The hyperfine ground state of a donor with 61 nuclei

A spin 1/2, S₁, has H = Σ A S₁·I (model values, MHz) with 1 × ³¹P (I = 1/2, A = 50), 12 × ²⁹Si (I = 1/2, A = 30), 24 × ²⁹Si (I = 1/2, A = 10) and 24 × ²⁹Si (I = 1/2, A = 1). Bound the lowest energy E₀.

Bounds are rounded outwards (lower ones down, upper ones up), term by term in the sums for δ. Errors come from the printed bounds.

E₀ is at least the sum of the minima of H's parts, and for spins a ≤ b a dot product lies between −a(b+1) and ab. Nucleus by nucleus, E₀ ≥ −50×(1/2)×(1/2 + 1) − 12×30×(1/2)×(1/2 + 1) − 24×10×(1/2)×(1/2 + 1) − 24×1×(1/2)×(1/2 + 1) = −505.5.

Call the groups' total spins S₂ to S₅. A star of bonds has no sign problem, so by Perron–Frobenius the ground state has each at its largest size, K = 1/2 for S₂, 12×1/2 = 6 for S₃, 24×1/2 = 12 for S₄ and 24×1/2 = 12 for S₅. Lieb–Mattis gives its total spin, S = |1/2 + 6 + 12 + 12 − 1/2| = 30. The collinear state gives E₀ ≤ −(1/2)×(50×1/2 + 30×6 + 10×12 + 1×12) = −168.5, and group by group E₀ ≥ −50×(1/2)×(1/2 + 1) − 30×(1/2)×(6 + 1) − 10×(1/2)×(12 + 1) − 1×(1/2)×(12 + 1) = −214.

Slice the couplings into nested layers, each with one coupling to a sum of spins S(…):
  20 S₁·S₂ ≥ −20×(1/2)×(1/2 + 1) = −15
  20 S₁·S(2,3) ≥ −20×(1/2)×(13/2 + 1) = −75
  9 S₁·S(2,3,4) ≥ −9×(1/2)×(37/2 + 1) = −87.75
  S₁·S(2,3,4,5) ≥ −1×(1/2)×(61/2 + 1) = −15.75
So E₀ ≥ −193.5.

For spin 1/2 and A > 0 the ground state has every group up and the central spin down, mixed with single flip-flops. Its energy is −ΣAK/2 − δ, where the secular equation reads δ = Σ A²K/(2ΣAK + 2δ − A). Here 2ΣAK = 674 and A²K = 50²×1/2 = 1250, 30²×6 = 5400, 10²×12 = 1200, 1²×12 = 12. The right side falls with δ, so upper and lower bounds alternate, starting from half the largest A:
  δ ≤ 25 gives δ ≥ 1250/674 + 5400/694 + 1200/714 + 12/723 ≥ 1.85 + 7.78 + 1.68 + 0.01 = 11.32
  δ ≥ 11.32 gives δ ≤ 1250/646.64 + 5400/666.64 + 1200/686.64 + 12/695.64 ≤ 1.94 + 8.11 + 1.75 + 0.02 = 11.82
  δ ≤ 11.82 gives δ ≥ 1250/647.64 + 5400/667.64 + 1200/687.64 + 12/696.64 ≥ 1.93 + 8.088 + 1.745 + 0.017 = 11.78
  δ ≥ 11.78 gives δ ≤ 1250/647.56 + 5400/667.56 + 1200/687.56 + 12/696.56 ≤ 1.931 + 8.09 + 1.746 + 0.018 = 11.785
So E₀ ≥ −(674/4 + 11.785) = −180.285, and E₀ ≤ −180.28.

From above, couple spins of sizes a and b to c (a ⊗ b → c), step by step. In a coupled state Sᵢ acts as gᵢS(X) (projection theorem), with g = 1 at first. Joining X to Y adds the energy G times the product S(X)·S(Y), where G = Σ A gᵢgⱼ over the bonds between them:
  Align S(2,3,4) to 37/2: g = 1/37 for spin 1/2, 12/37 for spin 6 and 24/37 for spin 12.
  S₁ with S(2,3,4), 1/2 ⊗ 37/2 → 18: product (342 − 0.75 − 360.75)/2 = −9.75, G = 50×(1/37) + 30×(12/37) + 10×(24/37) = 650/37, energy −12675/74; g scales by (0.75 − 9.75)/342 = −1/38 and 39/38.
  S(1,2,3,4) with S₅, 18 ⊗ 12 → 30: product (930 − 342 − 156)/2 = 216, G = 1×(−1/38) = −1/38, energy −108/19.
So E₀ ≤ −12675/74 − 108/19 < −176.96, with S = 30.

Diagonalizing 5 states certifies −180.2820 ≤ E₀ ≤ −180.2819 MHz. Measured from the upper end, and relative to the 11.7819 that it gains below the collinear state, the errors are 2760% for nuclei, 286% for groups, 112% for layers, 0.026% for δ's lower bound on E₀ and 28% for the coupled state. At total Sᶻ = 30, ⟨Sᶻ⟩ ≈ −0.466 for S₁, 0.494 for S₂, 5.977 for S₃, 11.995 for S₄ and 12.000 for S₅.